Choosing moments to bound the energy of a seven-site cluster with eight bonds in the extended Hubbard model

The seven sites have one orbital each, and the eight bonds are 1–2–…–7, 1–7 and 3–6. The Hamiltonian is H = −t Σ hᵢⱼ + U Σ nᵢ↑nᵢ↓ + V Σ (nᵢ − 1)(nⱼ − 1), where hᵢⱼ = Σσ (c†ᵢσ cⱼσ + h.c.) hops along a bond. Here t = 1, U = 4 and V = 1.5 on the bonds, so energies are in units of t.

E₀ is the lowest energy of this finite lattice model with seven electrons. Which of 10 families of constraints raise a lower bound on it most cheaply?

Bounds are rounded outwards (lower ones down, upper ones up). Unless stated otherwise, gaps and percentages come from the printed numbers.

The one-electron levels are −2.377, −1.274, −0.802, 0, 0.555, 1.651 and 2.247, so seven free electrons leave an open shell, with one in the orbital at 0, at a total of −8.91. With the interaction, the best determinant found gives E₀ ≤ −4.396, and a Lanczos vector of spin 1/2 over 1225 determinants gives E₀ ≤ −5.242. Their difference, 0.846, serves as the correlation energy.

A ground state chosen with total Sᶻ = ½ makes the matrix ⟨A†B⟩ positive semidefinite for A, B in any list of operators, and has ⟨A†(Σnᵢ − 7)⟩ = ⟨A†(Sᶻ − ½)⟩ = 0, so the least ⟨H⟩ under these conditions is a lower bound. The first list has 1, cᵢσ, nᵢ, nᵢ↑nᵢ↓, cᵢ↑cᵢ↓, the spins Sᵢ and their adjoints. Averaging over the symmetry (2↔7, 3↔6, 4↔5) leaves 159 unknown moments, and the bound is −8.864. No state has the optimal moments found. They make site 2 empty, single and double with probabilities p₀ = 0.000, p₁ = 1.000 and p₂ = 0.000, for which Cauchy–Schwarz limits √(⟨h₁₂⟩² + ⟨h₂₃⟩²) to √(8p₁)(√p₀ + √p₂) = 0.00, yet they have √(1.218² + 1.304²) = 1.78.

At site 3 the equations of motion are
  [c₃↑, H] = −c₂↑ − c₄↑ − c₆↑ + 4n₃↓c₃↑ + φc₃↑,
  [n₃↓c₃↑, H] = 4n₃↓c₃↑ + φn₃↓c₃↑ − (n₃↓c₂↑ − S⁻₃c₂↓ + c†₂↓c₃↑c₃↓) − (n₃↓c₄↑ − S⁻₃c₄↓ + c†₄↓c₃↑c₃↓) − (n₃↓c₆↑ − S⁻₃c₆↓ + c†₆↓c₃↑c₃↓),
where φ = 1.5(n₂ − 1) + 1.5(n₄ − 1) + 1.5(n₆ − 1) is the potential of the other sites.
They suggest some of these 10 candidates, each taken together with adjoints, spin-rotated images and i ↔ j:
- Hubbard operators: nᵢ↓cᵢ↑ on the 7 sites
- bond hops: c†ᵢσ cⱼσ′ on the 8 bonds
- spin-dressed electrons: Sᶻᵢcⱼ↑ + S⁻ᵢcⱼ↓ on the 8 bonds
- charge-dressed electrons: nᵢcⱼ↑ on the 8 bonds
- spin twists: Sᵢ×Sⱼ on the 8 bonds
- spin-dressed Hubbard operators: Sᶻᵢ(nⱼ↓ − ½)cⱼ↑ + S⁻ᵢ(nⱼ↑ − ½)cⱼ↓ on the 8 bonds
- distant spin dressings: Sᶻᵢcₖ↑ + S⁻ᵢcₖ↓ on the 9 pairs i, k two bonds apart
- distant pairs: cᵢσ cₖσ′ on the 9 pairs i, k two bonds apart
- two-site density matrices: ρ ⪰ 0 on the 8 bonds
- three-site density matrices: ρ ⪰ 0 on the 11 connected triples

Each round tries every candidate left. The table gives the share of the remaining gap that it closes, and in brackets the moments that it adds. Of those that close at least 2% and a third of the round's largest share, the best per added moment is kept. A row ends when its family is kept. We stop after six rounds. Figures for sets whose bounds aren't printed use unrounded values.

candidate | round 1 | round 2 | round 3 | round 4 | round 5 | round 6
Hubbard operators | 39% (66)
bond hops | 69% (335) | 55% (319) | 5% (285) | 6% (235) | 4% (185) | 3% (185)
spin-dressed electrons | 0.1% (230) | 4% (284) | 20% (439)
charge-dressed electrons | 41% (212) | 66% (266)
spin twists | 0% (57) | 0% (57) | 0% (57) | 1% (51) | 0% (28) | 0% (28)
spin-dressed Hubbard operators | 0.1% (258) | 1% (284) | 17% (497) | 18% (561) | 18% (416)
distant spin dressings | <0.1% (272) | 3% (328) | 15% (536) | 17% (668) | 15% (613) | 22% (766)
distant pairs | 2% (179) | 0% (161) | 0% (161) | 1% (161) | <0.1% (150) | 0.3% (150)
two-site density matrices | 17% (26) | 4% (0) | <0.1% (0) | 0.1% (0) | 0% (0) | 0% (0)
three-site density matrices | 59% (975) | 48% (921) | 21% (797) | 28% (636)

round | added | moments | largest block | seconds for the kept set | E₀ ≥ | gap/correlation energy
1 | Hubbard operators | 225 | 11 | 0.06 | −7.461 | 262%
2 | charge-dressed electrons | 491 | 16 | 0.2 | −5.993 | 89%
3 | spin-dressed electrons | 930 | 24 | 1 | −5.845 | 71%
4 | three-site density matrices | 1566 | 24 | 3.2 | −5.676 | 51%
5 | spin-dressed Hubbard operators | 1982 | 32 | 5.7 | −5.597 | 42%
6 | distant spin dressings | 2748 | 41 | 14 | −5.520 | 33%

The spin-dressed Hubbard operators work together with the charge-dressed electrons: they raise the bound by 0.012 in round 2, but by 0.126 in round 3. Once the charge-dressed electrons are in, the gain from bond hops falls from 1.209 to 0.037. Leaving one family out of the final set multiplies its gap by 2.0 (Hubbard operators), 2.4 (charge-dressed electrons), 1.42 (spin-dressed electrons), 1.43 (three-site density matrices), 1.32 (spin-dressed Hubbard operators) and 1.28 (distant spin dressings).

Here are some uncertified moments of the optima found, beside the symmetry-averaged trial state's. Spin correlations are left out where the energy needn't fix them yet.

moment | round 1 | round 2 | round 6 | trial state
⟨n₁⟩ | 1.011 | 1.003 | 1.004 | 0.999
⟨n₂⟩ | 1.002 | 1.004 | 1.007 | 1.012
⟨n₃⟩ | 1.019 | 1.006 | 1.009 | 1.010
⟨n₄⟩ | 0.974 | 0.989 | 0.982 | 0.978
⟨n₁↑n₁↓⟩ | 0.152 | 0.135 | 0.153 | 0.140
⟨n₂↑n₂↓⟩ | 0.168 | 0.140 | 0.167 | 0.164
⟨n₃↑n₃↓⟩ | 0.215 | 0.158 | 0.177 | 0.165
⟨n₄↑n₄↓⟩ | 0.151 | 0.123 | 0.140 | 0.137
⟨h₁₂⟩ | 1.164 | 1.122 | 1.075 | 1.036
⟨h₂₃⟩ | 1.254 | 1.085 | 1.175 | 1.248
⟨h₃₄⟩ | 0.928 | 0.884 | 0.828 | 0.737
⟨h₃₆⟩ | 0.685 | 0.666 | 0.595 | 0.521
⟨h₄₅⟩ | 1.237 | 1.065 | 1.184 | 1.336
⟨S₁·S₂⟩ | – | – | −0.246 | −0.222
⟨S₂·S₃⟩ | – | – | −0.268 | −0.301
⟨S₃·S₄⟩ | – | – | −0.158 | −0.098
⟨S₃·S₆⟩ | – | – | −0.067 | −0.012

The mean occupations per one-electron orbital, each rounded on its own, are:

level | round 1 | round 2 | round 6 | trial state
−2.377 | 1.996 | 1.958 | 1.935 | 1.927
−1.274 | 1.952 | 1.854 | 1.862 | 1.826
−0.802 | 1.895 | 1.688 | 1.771 | 1.820
0.000 | 0.962 | 0.945 | 0.972 | 1.030
0.555 | 0.172 | 0.441 | 0.310 | 0.214
1.651 | 0.022 | 0.072 | 0.087 | 0.101
2.247 | 0.002 | 0.042 | 0.064 | 0.081

With the multipliers checked in interval arithmetic, the families kept give −5.520 ≤ E₀ ≤ −5.242. For other values of V, here is the bracket with the first list and Hubbard operators, and the share of it that one more family closes.

V | 0 | 0.5 | 1 | 2 | 4
E₀ ≤ | −4.073 | −4.394 | −4.772 | −5.947 | −14.907
E₀ ≥ | −4.854 | −5.536 | −6.381 | −9.018 | −18.427
bond hops | 0% | 27% | 43% | 59% | 62%
spin-dressed electrons | 52% | 30% | 14% | 2% | 2%
charge-dressed electrons | 12% | 42% | 58% | 68% | 72%
spin twists | 0% | 0% | 0% | 0% | 0%
spin-dressed Hubbard operators | 16% | 7% | 3% | 0.4% | 1%
distant spin dressings | 31% | 19% | 10% | 1% | 4%
distant pairs | 0% | 0% | 0% | 0% | 0%
two-site density matrices | 0% | 9% | 7% | 4% | 12%
three-site density matrices | 19% | 42% | 51% | 47% | 74%